Ising model on the NbO net, with J₁, J₂, J₃ and J₄

The infinite NbO net consists of the integer points (x, y, z) with one or two odd coordinates, with metric R² = x² + y² + z². Each site has a spin σ = ±1, and H = Σ J σᵢσⱼ, counting each pair once, with couplings labelled by symmetry class.

class | R² | example | pairs per site
1 | 1 | (1,0,0) to (1,1,0) | 2
2 | 2 | (1,0,0) to (0,1,0) | 4
3 | 3 | (1,1,0) to (0,0,1) | 4
4 | 4 | (0,1,0) to (2,1,0), a site at its midpoint | 2

Bound the ground-state energy per site, E₀, for (J₁, J₂, J₃, J₄) = (20, 5, 2, 6), (5, 3, 1, 1), (−20, 14, −6, 7), (3, 3, 1, 2) and (6, 1, −1, 3).

With spatial averages C = ⟨σᵢσⱼ⟩, the energy per site is E = 2J₁C₁ + 4J₂C₂ + 4J₃C₃ + 2J₄C₄. An inequality that holds in every state of a small cluster can be averaged over all the cluster's symmetry images. That makes it a linear constraint on these moments in any configuration, periodic or not. Below, a, b, c, … are the values on a cluster's sites, in order, and brackets give the classes of their pairs. Each step adds a constraint that the last optimum violates, and minimizes E again. The steps were picked from a wider search, with the final certificate known.

For (20, 5, 2, 6), E = 40C₁ + 20C₂ + 8C₃ + 12C₄. Term by term, E ≥ −80 at the moments (C₁, C₂, C₃, C₄) = (−1, −1, −1, −1).
On the right triangle a (1,0,0), b (0,1,0), c (1,1,0) [ac, bc in class 1; ab in 2], ⟨(a+b+c)²⟩ = 3 + 4C₁ + 2C₂ ≥ 1, as the sum is odd, so L₁ = 1 + 2C₁ + C₂ ≥ 0. It was −2 at the last optimum; now linear programming gives E ≥ −40 at (−1, 1, −1, −1).
On the straight row a (0,1,0), b (1,1,0), c (2,1,0) [ab, bc in 1; ac in 4], (a+b+c)² ≥ 1 gives L₂ = 1 + 2C₁ + C₄ ≥ 0. It was −2, but (0, −1, −1, −1) still reaches −40.
On (1,0,0), (0,1,0), (0,0,1) [all pairs in class 2], (a+b+c)² ≥ 1 gives L₃ = 1 + 3C₂ ≥ 0. It was −2; now E ≥ −32 at (−1/3, −1/3, −1, −1/3).
On (1,0,0), (1,1,0), (0,0,1) [ab in 1; ac in 2; bc in 3], (a+b+c)² ≥ 1 gives L₄ = 1 + C₁ + C₂ + C₃ ≥ 0. It was −2/3; now E ≥ −80/3 at (−1/3, −1/3, −1/3, −1/3).
On a (1,0,0), b (0,1,0), c (1,1,0), d (0,0,1), e (1,0,1) [ac, ae, bc, de in 1; ab, ad, bd, ce in 2; be, cd in 3], ⟨(a+b+c+d+e)²⟩ = 5 + 8C₁ + 8C₂ + 4C₃ ≥ 1, so L₅ = 1 + 2C₁ + 2C₂ + C₃ ≥ 0. It was −2/3; now E ≥ −64/3 at (−1/3, −1/3, 1/3, −1/3).
On the centred square a (1,0,0), b (0,1,0), c (1,1,0), d (2,1,0), e (1,2,0) [ac, bc, cd, ce in 1; ab, ad, be, de in 2; ae, bd in 4], ⟨(a+b+c+d+e)²⟩ = 5 + 8C₁ + 8C₂ + 4C₄ ≥ 1, so L₆ = 1 + 2C₁ + 2C₂ + C₄ ≥ 0. It was −2/3; now E ≥ −20 at (−1/2, 0, 0, 0).
The certificate is E + 20 = 10L₂ + 8L₅ + 2L₆, in which no term is negative. From above, a search of periodic cells suggests σ = −1 only at (1,0,0), (0,1,0), (3,1,0), (1,2,0), (0,0,1), (2,0,1), (2,1,1), (1,2,1), (0,3,1), (0,1,2), (1,1,2), (1,0,3), with periods (2,2,2), (2,−2,2), (−2,2,2) (24-site cell). Per cell 36 of 48, 48 of 96, 48 of 96 and 24 of 48 pairs are antiparallel, which matches the optimum, so E₀ = −20.
Relative to the ordering energy (a uniformly random configuration’s energy minus this one’s), 20, the gap went 300%, 100%, 100%, 60%, 33%, 6.7%, 0, and dropping one constraint reopens it to 100% (L₂), 20% (L₅) or 6.7% (L₆). For general couplings the multipliers are J₁ − 4J₃ − 2J₄ on L₁, (J₁ − 4J₂ + 4J₃ + 2J₄)/2 on L₂, 4J₃ on L₅ and (4J₂ + 2J₄ − J₁ − 4J₃)/2 on L₆. Varying J₄ alone, the proof holds for 4 ≤ J₄ ≤ 6. Below 4 the structure is beaten by σ = −1 only where x + y + z ≡ 0 mod 2 (6-site cell), with moments (−1, 1, −1, 1).

For (5, 3, 1, 1), E = 10C₁ + 12C₂ + 4C₃ + 2C₄. With L₁ to L₆, E ≥ −20/3 at (1/3, −1/3, −1, −1).
On a (0,0,−1), b (1,0,−1), c (0,−1,0), d (1,−1,0), e (−1,0,0), f (1,0,0), g (0,1,0), k (1,1,0), l (0,0,1), m (1,0,1) [ab, bf, cd, df, fk, fm, gk, lm in 1; ac, ae, af, ag, bd, bk, ce, cf, cl, dm, eg, el, fg, fl, gl, km in 2; ad, ak, bc, bg, cm, dl, gm, kl in 3; bm, dk in 4; al, cg, ef in a further class 4′, with R² = 4; am, be, bl, ck, de, dg, ek, em in a further class 5, with R² = 5], ⟨(a+b+c+d−e+2f+g+k+l+m)²⟩ = 13 + 24C₁ + 24C₂ + 16C₃ + 4C₄ ≥ 1, so L₇ = 3 + 6C₁ + 6C₂ + 4C₃ + C₄ ≥ 0. It was −2; now E ≥ −17/3 at (−1/6, −1/3, 0, 0).
The certificate is E + 17/3 = (2/3)L₃ + 2L₅ + (3/2)L₆ + (1/2)L₇. Take σ = −1 only at (0,1,0), (1,1,0), (0,3,0), (0,0,1), (1,2,1), (0,3,1), (1,0,2), (1,1,2), (1,2,2), (1,0,3), (0,2,3), (0,3,3), with periods (2,0,0), (0,4,0), (0,0,4) (24-site cell). Per cell 28 of 48, 64 of 96, 48 of 96 and 24 of 48 pairs are antiparallel, which matches the optimum, so E₀ = −17/3.
Relative to the ordering energy, 17/3, the gap went 18%, 0, and dropping one constraint reopens it to 24% (L₃), 5.9% (L₅), 18% (L₆) or 18% (L₇). The simpler choice of σ = −1 only at (0,1,0), (0,0,1), (1,0,1), (1,0,2), (0,0,3), (0,1,3), with periods (2,0,0), (0,2,0), (0,0,4) (12-site cell) has moments (0, −1/3, −1/3, 1/3), so the certificate's nonzero term is L₆ = 2/3, and it lies (3/2)·(2/3) = 1 above the lower bound.

For (−20, 14, −6, 7), E = −40C₁ + 56C₂ − 24C₃ + 14C₄. With L₁ to L₇, E ≥ −290/3 at (1, −1/3, 1, −1).
On the sites of L₁, (a+b−c)² ≥ 1 gives L₈ = 1 − 2C₁ + C₂ ≥ 0. It was −4/3; now E ≥ −70 at (1/3, −1/3, 1, −1).
On (0,1,0), (2,1,0), (1,0,1) [ac, bc in 3; ab in 4], (a+b−c)² ≥ 1 gives L₉ = 1 − 2C₃ + C₄ ≥ 0. It was −2; now E ≥ −46 at (1/3, −1/3, 0, −1).
On the sites of L₂, (a−b+c)² ≥ 1 gives L₁₀ = 1 − 2C₁ + C₄ ≥ 0. It was −2/3; now E ≥ −134/3 at (1/3, −1/3, 1/3, −1/3).
On the sites of L₆, ⟨(a+b−c+d+e)²⟩ = 5 − 8C₁ + 8C₂ + 4C₄ ≥ 1, so L₁₁ = 1 − 2C₁ + 2C₂ + C₄ ≥ 0. It was −2/3; now E ≥ −130/3 at (1/3, −1/3, 2/3, 1/3).
On the sites of L₇, ⟨(2b+2d+e+2k+2m−a−c−2f−g−l)²⟩ = 25 − 48C₁ + 48C₂ − 32C₃ + 16C₄ ≥ 1, so L₁₂ = 3 − 6C₁ + 6C₂ − 4C₃ + 2C₄ ≥ 0. It was −3; now E ≥ −76/3 at (1/3, −1/3, −1/12, 1/3).
The certificate is E + 76/3 = (16/3)L₃ + 2L₁₁ + 6L₁₂. Take σ = −1 only at (0,1,0), (1,1,0), (0,3,0), (0,0,1), (1,0,1), (0,3,1), (1,0,2), (1,1,2), (1,2,2), (0,2,3), (1,2,3), (0,3,3), with periods (2,0,0), (0,4,0), (0,0,4) (24-site cell). Per cell 20 of 48, 64 of 96, 48 of 96 and 24 of 48 pairs are antiparallel, and the moments are (1/6, −1/3, 0, 0), so E₀ = −76/3.
Relative to the ordering energy, 76/3, the gap went 282%, 176%, 82%, 76%, 71%, 0, and dropping one constraint reopens it to 18% (L₃), 5.3% (L₁₁) or 71% (L₁₂). The simpler choice of σ = −1 only at (0,1,0), (1,0,1), (1,0,2), (0,1,3), with periods (2,0,0), (0,2,0), (0,0,4) (12-site cell) has moments (0, −1/3, 1/3, 1/3), so the certificate's nonzero terms are L₁₁ = 2/3 and L₁₂ = 1/3, and it lies 2·(2/3) + 6·(1/3) = 10/3 above the lower bound.

For (3, 3, 1, 2), E = 6C₁ + 12C₂ + 4C₃ + 4C₄. With L₁ to L₁₂, E ≥ −6 at (0, −1/3, −1/6, −1/3).
On a (1,0,0), b (0,1,0), c (2,1,0), d (1,2,0), e (1,1,2) [ab, ac, bd, cd in 2; ad, bc in 4; ae, be, ce, de in 5], ⟨(a+b+c+d−e)²⟩ = 5 + 8C₂ + 4C₄ − 8C₅ ≥ 1, so 1 + 2C₂ + C₄ − 2C₅ ≥ 0. On a (1,0,0), b (0,1,0), c (1,1,0), d (2,1,0), e (1,2,0), f (1,0,1), g (0,1,1) [ac, af, bc, bg, cd, ce in 1; ab, ad, be, cf, cg, de, fg in 2; ag, bf, df, eg in 3; ae, bd in 4; dg, ef in 5], ⟨(a+b+c+d+e+f+g)²⟩ = 7 + 12C₁ + 14C₂ + 8C₃ + 4C₄ + 4C₅ ≥ 1, so 3 + 6C₁ + 7C₂ + 4C₃ + 2C₄ + 2C₅ ≥ 0. Adding these two cancels C₅ and leaves L₁₃ = 4 + 6C₁ + 9C₂ + 4C₃ + 3C₄ ≥ 0. It was −2/3; now E ≥ −16/3 at (0, −1/3, 0, −1/3).
The certificate is E + 16/3 = (1/3)L₃ + (1/2)L₆ + (1/2)L₁₁ + L₁₃. Take σ = −1 only at (0,0,−1), (0,1,−1), (0,1,0), (0,3,0), (1,3,0), (0,0,1), (1,0,1), (1,2,1), (1,0,2), (1,2,2), (1,3,2), (0,1,3), with periods (2,2,0), (2,−2,0), (2,0,4) (24-site cell). Per cell 24 of 48, 64 of 96, 48 of 96 and 32 of 48 pairs are antiparallel, which matches the optimum, so E₀ = −16/3.
Relative to the ordering energy, 16/3, the gap went 13%, 0, and dropping one constraint reopens it to 1.3% (L₃), 1.3% (L₆), 1.3% (L₁₁) or 13% (L₁₃). As C₃ = −(1/4)L₃ − (3/4)L₆ + (1/4)L₁₃, any configuration within ε of E₀ has −(3/2)ε ≤ C₃ ≤ (1/4)ε.

For (6, 1, −1, 3), E = 12C₁ + 4C₂ − 4C₃ + 6C₄. With L₁ to L₁₃, E ≥ −8 at (−1/2, 0, 1/2, 0).
On a (1,−1,0), b (1,0,0), c (1,1,0), d (0,0,1), e (2,0,1) [ab, bc in 1; bd, be in 2; ad, ae, cd, ce in 3; ac, de in 4], ⟨(a+b+c−d−e)²⟩ = 5 + 4C₁ − 4C₂ − 8C₃ + 4C₄ ≥ 1, so L₁₄ = 1 + C₁ − C₂ − 2C₃ + C₄ ≥ 0. It was −1/2; now E ≥ −7 at (−1/2, 0, 1/4, 0).
On a (1,0,0), b (0,1,0), c (1,1,0), d (2,1,0), e (1,2,0), f (0,0,1), g (1,0,1), k (2,0,1), l (0,1,1), m (2,1,1), o (0,2,1), p (1,2,1), r (2,2,1), s (1,0,2), t (0,1,2), u (1,1,2), v (2,1,2), w (1,2,2), add these lines, whose means follow the arrows:
  4(ac + ag + bc + bl + cd + ce + dm + ep + fg + fl + gk + gs + km + lo + lt + mr + mv + op + pr + pw + su + tu + uv + uw) → 96C₁
  −2(cg + cl + cm + cp + gl + gm + gu + lp + lu + mp + mu + pu) → −24C₂
  −3(al + am + bg + bp + cf + ck + co + cr + dg + dp + el + em + fu + gt + gv + ku + ls + lw + ms + mw + ou + pt + pv + ru) → −72C₃
  3(ae + as + bd + bt + dv + ew + fk + fo + kr + or + sw + tv) → 36C₄
Over 2¹⁸ states the least sum is −60, so L₁₅ = 5 + 8C₁ − 2C₂ − 6C₃ + 3C₄ ≥ 0. It was −1/2; now E ≥ −34/5 at (−2/5, 0, 1/5, −1/5).
The certificate is E + 34/5 = (6/5)L₂ + (14/5)L₆ + (4/5)L₁₄ + (2/5)L₁₅. Take σ = −1 only at (0,1,−1), (−1,0,0), (1,0,0), (0,1,0), (1,3,0), (0,0,1), (1,2,1), (0,3,1), (1,0,2), (0,1,2), (1,0,3), (0,1,3), with periods (2,0,−2), (2,2,2), (2,−2,2) (24-site cell). Per cell 36 of 48, 48 of 96, 40 of 96 and 24 of 48 pairs are antiparallel, and the moments are (−1/2, 0, 1/6, 0), so −34/5 ≤ E₀ ≤ −20/3. The gap, (4/5)·(1/6) = 2/15, comes from L₁₄ = 1/6. The search did not close it.
Relative to the ordering energy, 20/3, the gap went 20%, 5.0%, 2.0%, and dropping one constraint widens it to 20% (L₂), 22% (L₆), 5.0% (L₁₄) or 5.0% (L₁₅). The simpler choice of σ = −1 only at (1,0,0), (1,1,0), (0,0,1), (0,1,2), (1,0,3), (0,1,3), with periods (2,2,0), (2,0,2), (0,2,2) (12-site cell) has moments (0, 0, 0, −1), so the certificate's nonzero term is L₁₅ = 2, and it lies (2/5)·2 = 4/5 above the lower bound.

The searches whose results were kept took 2 s.